An electron in an island with two mirror planes and 15 facets

In nm, the crystal is cut out by z ≥ 0, y ≤ 3, x + y ≤ 4, x + z ≤ 4, y + z ≤ 5 and x + y + z ≤ 6, with their images under sign changes of x and y. Bound the lowest eigenvalue λ of the continuum −∇² with hard walls, and the confinement energy 38.1λ/m meV for an effective mass of m = 0.25 electron masses.

Bounds are rounded outwards (lower ones down, upper ones up). Gaps, percentages and energies in meV come from the printed bounds.

facet | copies | corners | area | distance from (0, 0, 3/2) | copies×area/distance
z = 0 | 1 | (−1, −3, 0), (1, −3, 0), (4, 0, 0), (1, 3, 0), (−1, 3, 0), (−4, 0, 0) | 30 | 3/2 | 20
y = 3 | 2 | (−1, 3, 0), (−1, 3, 2), (1, 3, 2), (1, 3, 0) | 4 | 3 | 8/3
x + y = 4 | 4 | (4, 0, 0), (1, 3, 0), (1, 3, 2), (2, 2, 2) | 4√2 | 2√2 | 8
x + z = 4 | 2 | (2, −2, 2), (4, 0, 0), (2, 2, 2), (1, 2, 3), (0, 1, 4), (0, −1, 4), (1, −2, 3) | 11√2 | 5√2/4 | 88/5
y + z = 5 | 2 | (−1, 3, 2), (−1, 2, 3), (0, 1, 4), (1, 2, 3), (1, 3, 2) | 3√2 | 7√2/4 | 24/7
x + y + z = 6 | 4 | (2, 2, 2), (1, 3, 2), (1, 2, 3) | √3/2 | 3√3/2 | 4/3

The volume is 15 + 8 + 64/3 + 55/3 + 7 + 3 = 218/3, and a ball of that volume has a lower level (Faber–Krahn), so λ ≥ 1.472. A trial state that is constant on scaled copies of the surface gives λ ≤ π²Σ(area/distance)/(3×volume) ≈ π²×53.029/(3×72.667), at most 2.401.

The section at height z has the area S = 30 − 2z² for 0 ≤ z ≤ 2, 62 − 24z + 2z² for 2 ≤ z ≤ 3 and 80 − 36z + 4z² for 3 ≤ z ≤ 4. By Faber–Krahn in the plane it costs at least V = (2.4048255…)²π/S, so the lowest level of −f″ + Vf is a lower bound. With each slab's least V, integrate −f″ + Vf = 1.56f downwards from f(4) = 0:

down to z | largest S | V ≥ | −f′/f
3.75 | 1.250 | 14.5 | 5.02
3.5 | 3.000 | 6.05 | 2.81
3.25 | 5.250 | 3.46 | 1.95
3 | 8.000 | 2.27 | 1.44
2.75 | 11.13 | 1.63 | 1.07
2.5 | 14.50 | 1.25 | 0.781
2.25 | 18.13 | 1.00 | 0.534
2 | 22.00 | 0.825 | 0.306
1.75 | 23.88 | 0.760 | 0.095
1.5 | 25.50 | 0.712 | −0.118
1.25 | 26.875 | 0.676 | −0.353
1 | 28.00 | 0.648 | −0.644
0.75 | 28.88 | 0.629 | −1.05
0.5 | 29.50 | 0.615 | −1.77
0.25 | 29.88 | 0.608 | −3.68
0 | 30.00 | 0.605 | −63

With no node, λ ≥ 1.56. Among states even under x → −x and y → −y, Liu's Crouzeix–Raviart bound (9378 faces) puts the first two levels above 1.72 and 3.59. Given the second, Lehmann–Goerisch turns each Ritz upper bound into a lower one, here with polynomials on 82 tetrahedra:

degree | functions | lower | upper | gap/upper | time
2 | 92 | 1.84 | 1.95 | 5.6% | 20 ms
3 | 328 | 1.8947 | 1.8976 | 0.15% | 50 ms
4 | 800 | 1.89601 | 1.89648 | 0.025% | 0.1 s
6 | 2780 | 1.896253 | 1.896310 | 0.0030% | 0.5 s

With 1.896253 ≤ λ ≤ 1.896310, the energy is 288.988 to 288.998 meV, of which Faber–Krahn proves 78% and the slices 82%. The lowest level that is odd under x → −x lies in [3.5343, 3.5365], by the same method, so it is 249.62 to 249.98 meV higher. The lowest level that is odd under y → −y lies in [2.9032, 2.9053], by the same method, so it is 153.45 to 153.78 meV higher.